A lower bound on the ³P° energy of Ag⁴³⁺ from three moments of the distance between electrons

In Ag⁴³⁺, N = 4 electrons move around a fixed nucleus of charge Z = 47. In atomic units their nonrelativistic Hamiltonian is H = Σ h_i + Σ 1/r_ij, with h = −½∇² − Z/r and the second sum over the 6 pairs. We bound E, the lowest energy with total spin S = 1, orbital angular momentum L = 1 and odd parity, in the continuum and not just in a basis set. H conserves those and the z components of S and L, so we fix them all. States and levels of H always mean those of this sector. Working is shown rounded, but the final bounds have been verified in interval arithmetic from the exact integrals. Bounds on E are rounded outwards, and the windows between them come from the printed numbers. Some other working uses unrounded values, so its last digits may not match, and a number printed as zero may only be small.

Shells and pairs
The levels of h are −Z²/2n², which is −1104.5 for the K shell (1s) and −276.125 for the L shell (2s and 2p). Call everything orthogonal to them external, or X. There h ≥ −Z²/18 = −122.7. The lowest occupation of the shells is K²L², with a one-electron energy of −(5/4)Z² = −2761.25. Its only ³P° term comes from the configuration 1s² 2s 2p.

The mean of any function of r₁₂ in a pair state is a combination of the direct and exchange radial integrals F^k and G^k of its k-th Legendre component. For Z = 1 these are:
integral | r₁₂ | 1/r₁₂ | 1/r₁₂²
F⁰(1s,1s) | 35/16 | 5/8 | 2/3
F⁰(1s,2s) | 1007/162 | 17/81 | 0.09007
G⁰(1s,2s) | −896/19683 | 16/729 | 512/10935
F⁰(1s,2p) | 2549/486 | 59/243 | 0.08833
G¹(1s,2p) | −896/2187 | 112/2187 | 256/3645
F⁰(2s,2p) | 2001/256 | 83/512 | 17/420
G¹(2s,2p) | −837/256 | 45/512 | 3/56

They scale as 1/Z, Z and Z². Here are the pair states at Z = 47, with the mean number of pairs that the ³P° term has in each.
pair | number | integrals | ⟨r₁₂⟩ | ⟨1/r₁₂⟩ | ⟨1/r₁₂²⟩
1s² ¹S | 1 | F⁰ | 0.04654 | 29.38 | 1473
1s2s ¹S | 1/2 | F⁰ + G⁰ | 0.1313 | 10.90 | 302.4
1s2s ³S | 3/2 | F⁰ − G⁰ | 0.1332 | 8.833 | 95.53
1s2p ¹P° | 1/2 | F⁰ + (1/3)G¹ | 0.1087 | 12.21 | 246.8
1s2p ³P° | 3/2 | F⁰ − (1/3)G¹ | 0.1145 | 10.61 | 143.4
2s2p ³P° | 1 | F⁰ − (1/3)G¹ | 0.1895 | 6.242 | 49.97

The upper bound
Summed over the pairs, the repulsion is 29.38 + (1/2)·10.90 + (3/2)·8.833 + (1/2)·12.21 + (3/2)·10.61 + 6.242 = 76.3, so the hydrogenic state has the energy −2684.9. With Z − q in place of Z in its orbitals, it has −(5/4)(Z² − q²) + 1.624(Z − q). That is least at q = 0.650, and gives E ≤ −2685.4. Hydrogenic orbitals with the separate charges 46.7 for 1s, 45.8 for 2s and 45.1 for 2p, made orthogonal in order of n, give E ≤ −2685.7.

A first lower bound
Bazley's inequality says that 1/r₁₂ ≥ Π(Π r₁₂ Π)⁻¹Π for any projector Π on pair states. For each pair we may choose Π according to where the other electrons are, since that commutes with everything that acts on the pair. Take Π to project on the KK, KL or LL pair states, whichever makes the number of K electrons 2. The resulting Hamiltonian conserves the occupation of the shells. With two K electrons, each pair within the K and L shells keeps a repulsion of 1/⟨r₁₂⟩. All other pairs keep nothing.

In K²L² the repulsion kept is 21.49 + (1/2)·7.617 + (3/2)·7.506 + (1/2)·9.201 + (3/2)·8.734 + 5.277 = 59.5, which gives an energy of −2701.7. In K²LX, the K and L electrons must have spin 1/2. Of such terms, 1s² 2s ²S keeps the least repulsion, 21.49 + (1/2)·7.617 + (3/2)·7.506 = 36.6. In the same way, each other occupation that occurs in the sector has a floor under its energy.
occupation | one-electron energy ≥ | lowest term | repulsion kept | floor
K²LX | −2607.8 | 1s² 2s ²S | 36.6 | −2571.3
K²X² | −2454.4 | 1s² ¹S | 21.5 | −2433.0
KL³ | −1932.9 | – | 0 | −1932.9
KL²X | −1779.5 | – | 0 | −1779.5
KLX² | −1626.1 | – | 0 | −1626.1
L⁴ | −1104.5 | – | 0 | −1104.5
L³X | −951.1 | – | 0 | −951.1
L²X² | −797.7 | – | 0 | −797.7
Of the remaining occupations that symmetry doesn't rule out, KX³ has the lowest floor, −1472.7.
Every floor is higher, so E ≥ −2701.8.

Spending the spare energy
The other occupations have energy to spare, and we can trade it for more repulsion in the lowest one. Write V = 1/r₁₂, W = Π(Π r₁₂ Π)⁻¹Π and Q = 1 − Π. Bazley's inequality loses Δ = ΠVΠ − W. For any operator Y, expanding (1 − r₁₂Y)†V(1 − r₁₂Y) ≥ 0 gives V ≥ Y + Y† − Y†r₁₂Y. With Y = (1 − τ)W + τVΠ, that is V ≥ ΠVΠ − (1 − τ)²Δ + τ(QVΠ + ΠVQ). The last term takes the pair out of Π, and we remove it by completing a square with any κ > 0:
V ≥ ΠVΠ − (1 − τ)²Δ − τ²σ²/κ − κQ, where σ² = ΠV²Π − (ΠVΠ)².
The best τ is Δκ/(Δκ + σ²), which recovers τΔ. In return, a pair that is outside Π now attracts with strength κ. We use this only where the other electrons' shells are those of K²L² less a pair in Π, with its own κ and τ for KK, KL and LL pairs, and keep Bazley's inequality elsewhere.

For example, 1s2p ³P° has Δ = 10.61 − 1/0.1145 = 1.88 and σ² = 143.4 − 10.61² = 30.8. For small κ a class of pairs recovers about κΔ²/σ². Summed over the pairs:
pairs | Δ | σ² | Δ²/σ²
KK | 7.89 | 610 | 0.10
KL | 7.95 | 213 | 0.30
LL | 0.965 | 11.0 | 0.085

Each other occupation pays for every pair whose removal leaves the same shells as removing a pair from K²L². Its spare energy, the height of its floor above −2701.7, has to cover both that payment and the gain in the bound.
occupation | spare energy | payment
K²LX | 130.4 | 2κ_KL + κ_LL
K²X² | 268.8 | κ_LL
KL³ | 768.8 | 3κ_KK + 3κ_KL
KL²X | 922.2 | κ_KK + 2κ_KL
KLX² | 1076 | κ_KL
L⁴ | 1597 | 6κ_KK
L³X | 1751 | 3κ_KK
L²X² | 1904 | κ_KK

The occupation with the least to spare for each payment is K²LX. A unit of its spare energy buys at first 0.30/2 = 0.15 from KL pairs or 0.085 from LL pairs. It pays nothing for KK pairs, so only the other occupations limit κ_KK. We optimize the prices in several forms, to two digits, and note which occupation has the least left over.
form | κ_KK | κ_KL | κ_LL | least left over | gain
all equal | 40 | 40 | 40 | K²LX | 8.2
only KK pairs | 250 | 0 | 0 | KL³ | 6.0
only KK and KL pairs | 190 | 59 | 0 | K²LX | 11.1
only KK and LL pairs | 250 | 0 | 120 | K²LX | 6.9
all free | 200 | 51 | 16 | K²LX | 11.5

The proof
KK pairs: σ²/κ is 610/200 = 3.05, so take τ = 0.72 ≈ 7.89/(7.89 + 3.05). The loss is 0.28²·7.89 + 0.72²·3.05 = 2.20.
KL pairs: σ²/κ is 213/51 = 4.18, so take τ = 0.66 ≈ 7.95/(7.95 + 4.18). The loss is 0.34²·7.95 + 0.66²·4.18 = 2.74.
LL pairs: σ²/κ is 11.0/16 = 0.688, so take τ = 0.58 ≈ 0.965/(0.965 + 0.688). The loss is 0.42²·0.965 + 0.58²·0.688 = 0.402.
So K²L² keeps a repulsion of 76.3 − 5.3 = 71.0, for an energy of −2690.3. After paying, the lowest other floors are −2571.3 − 2·51 − 16 = −2689.3 for K²LX, −1932.9 − 3·200 − 3·51 = −2685.9 for KL³ and −2433.0 − 16 = −2449.0 for K²X².

Result
−2690.3 ≤ E ≤ −2685.7. The window of 4.6 is 6.0% of the hydrogenic state's repulsion, where Bazley's inequality alone left 16.1.